Bounds on ground-state correlations in the spinless t–V model on the honeycomb lattice with second-neighbour bonds at n = 1/2

Spinless fermions move on an infinite two-dimensional lattice with sites A and B in each cell. Each cell's bonds, with the far end's cell offset in brackets, are of two types:
  α (first neighbours): A–B, B–A(1,0), B–A(0,1), with t = 1, V = −1
  β (second neighbours): A–A(1,0), B–B(1,0), A–A(0,1), B–B(0,1), A–A(1,−1), B–B(1,−1), with t = 0.25, V = −0.25
Each site has nine bonds.

  H = Σ_bonds [−t T_ij + V q_i q_j],

with T_ij = c†_i c_j + h.c. and q_i = n_i − ½. There are n = 1/2 fermions per site, or 1 per cell, and e is the ground-state energy per site. What can be proved about ⟨q(A00) q(A01)⟩ and ⟨T(A00,B00)⟩ and about other local means, in any ground state averaged over the translations and point symmetries of H? Sites are named by position, so B10 is site B of cell (1,0).

Bounds and proved ranges are rounded outwards (lower ends down, upper ends up). Percentages and ratios come from the printed numbers.

The state's expectation values (moments) have the given density, and obey four more kinds of constraint. Minimizing and maximizing a mean over all symmetric moments that do so is a semidefinite program, whose dual certifies the range.

Positivity: ⟨O†O⟩ ≥ 0 for every O on one bond, and for all linear combinations of the following. Operators are taken from windows: those of radius 0 to 2, counted in bonds, around the site A00 hold 1, 10 and 31 sites. The largest supplies c_i. That of radius 1 supplies n_i; c†_i c_j; c_i c_j; q_i c_j; q_i c_l. Here a pair i, j is a bond; l is two bonds from i. Adjoints are included. Positivity is also imposed for all O on the sites B00 A01 B01 A10 B10 A11. These involve 474 moments and give e ≥ −0.7471.

Energy: a ground state lies below every trial state. Uncorrelated sites, filled at random, have energy 0. A Hartree–Fock state with about equal densities on all sites gives e ≤ −0.6839. Separate strips holding 22/27 of the bonds, in matrix-product states of bond dimension 50, give e ≤ −0.6383. Large domains of trial states with densities 1/4 and 1 give e ≤ −0.6913. So the moments' energy is held below −0.6913.

Stationarity: ⟨[H, O]⟩ = 0 for every number-conserving O. A search among O of low degree gave two independent equations with no new moments, raising the bound to −0.7470.

Stability: the state is a ground state of H − μN for some chemical potential μ, so ⟨O†[H − μN, O]⟩ ≥ 0. This is imposed for linear combinations of one-site operators from the window of radius 1. Since μ is unknown, they have to conserve N. For Hermitian O it is the sum rule ⟨[O, [H, O]]⟩ ≥ 0:
  O = q(A00) gives 3⟨T(A00,B00)⟩ + 1.5⟨T(A00,A01)⟩ ≥ 0.

The table has the proved ranges as constraints are added, and then as some are weakened again.
constraints | ⟨q(A00) q(A01)⟩ | ⟨T(A00,B00)⟩ | seconds
single bonds and energy | −0.250 to 0.250 | −0.110 to 1.000 | <0.1
positivity and energy | −0.028 to 0.176 | 0.150 to 0.530 | 4
+ stationarity | −0.025 to 0.176 | 0.150 to 0.529 | 4
+ stability | −0.025 to 0.176 | 0.150 to 0.529 | 4
all four, with the mean-field ceiling −0.6839 | −0.029 to 0.182 | 0.138 to 0.529 | 4
no energy ceiling | −0.084 to 0.250 | −0.050 to 0.529 | 3
no energy ceiling and no stability | −0.084 to 0.250 | −0.529 to 0.529 | 3
For ⟨q(A00) q(A01)⟩, stationarity narrows the range by 1.5%. With no ceiling it is 1.7 times as wide. For ⟨T(A00,B00)⟩, stationarity narrows the range hardly at all. With no ceiling it is 1.5 times as wide, and there stability cuts 45% of the range.

With all constraints, the proved ranges are these, beside uncertified values.
mean | bonds apart | proved range | best trial state | mean field
⟨T(A00,B00)⟩ | 1 | 0.150 to 0.529 | 0.243 | 0.525
⟨T(A00,A01)⟩ | 1 | −0.028 to 0.229 | 0.110 | 0.000
⟨T(A00,A11)⟩ | 2 | −0.225 to 0.175 | −0.039 | 0.000
⟨T(B00,A11)⟩ | 2 | −0.295 to 0.158 | 0.056 | −0.186
⟨T(A00,A20)⟩ | 2 | −0.228 to 0.215 | −0.041 | 0.000
⟨T(A00,B10)⟩ | 2 | −0.231 to 0.142 | −0.011 | −0.051
⟨q(A00) q(A01)⟩ | 1 | −0.025 to 0.176 | 0.120 | 0.000
⟨q(A00) q(B00)⟩ | 1 | −0.069 to 0.169 | 0.103 | −0.069
⟨q(A00) q(A20)⟩ | 2 | −0.128 to 0.198 | 0.124 | 0.000
⟨q(B00) q(A11)⟩ | 2 | −0.071 to 0.179 | 0.124 | −0.009
⟨q(A00) q(B10)⟩ | 2 | −0.069 to 0.182 | 0.125 | −0.001
⟨q(A00) q(A11)⟩ | 2 | −0.076 to 0.191 | 0.124 | 0.000

The energy itself is known to 8.1% of the 0.6913 gained over the uncorrelated sites: −0.7470 ≤ e ≤ −0.6913.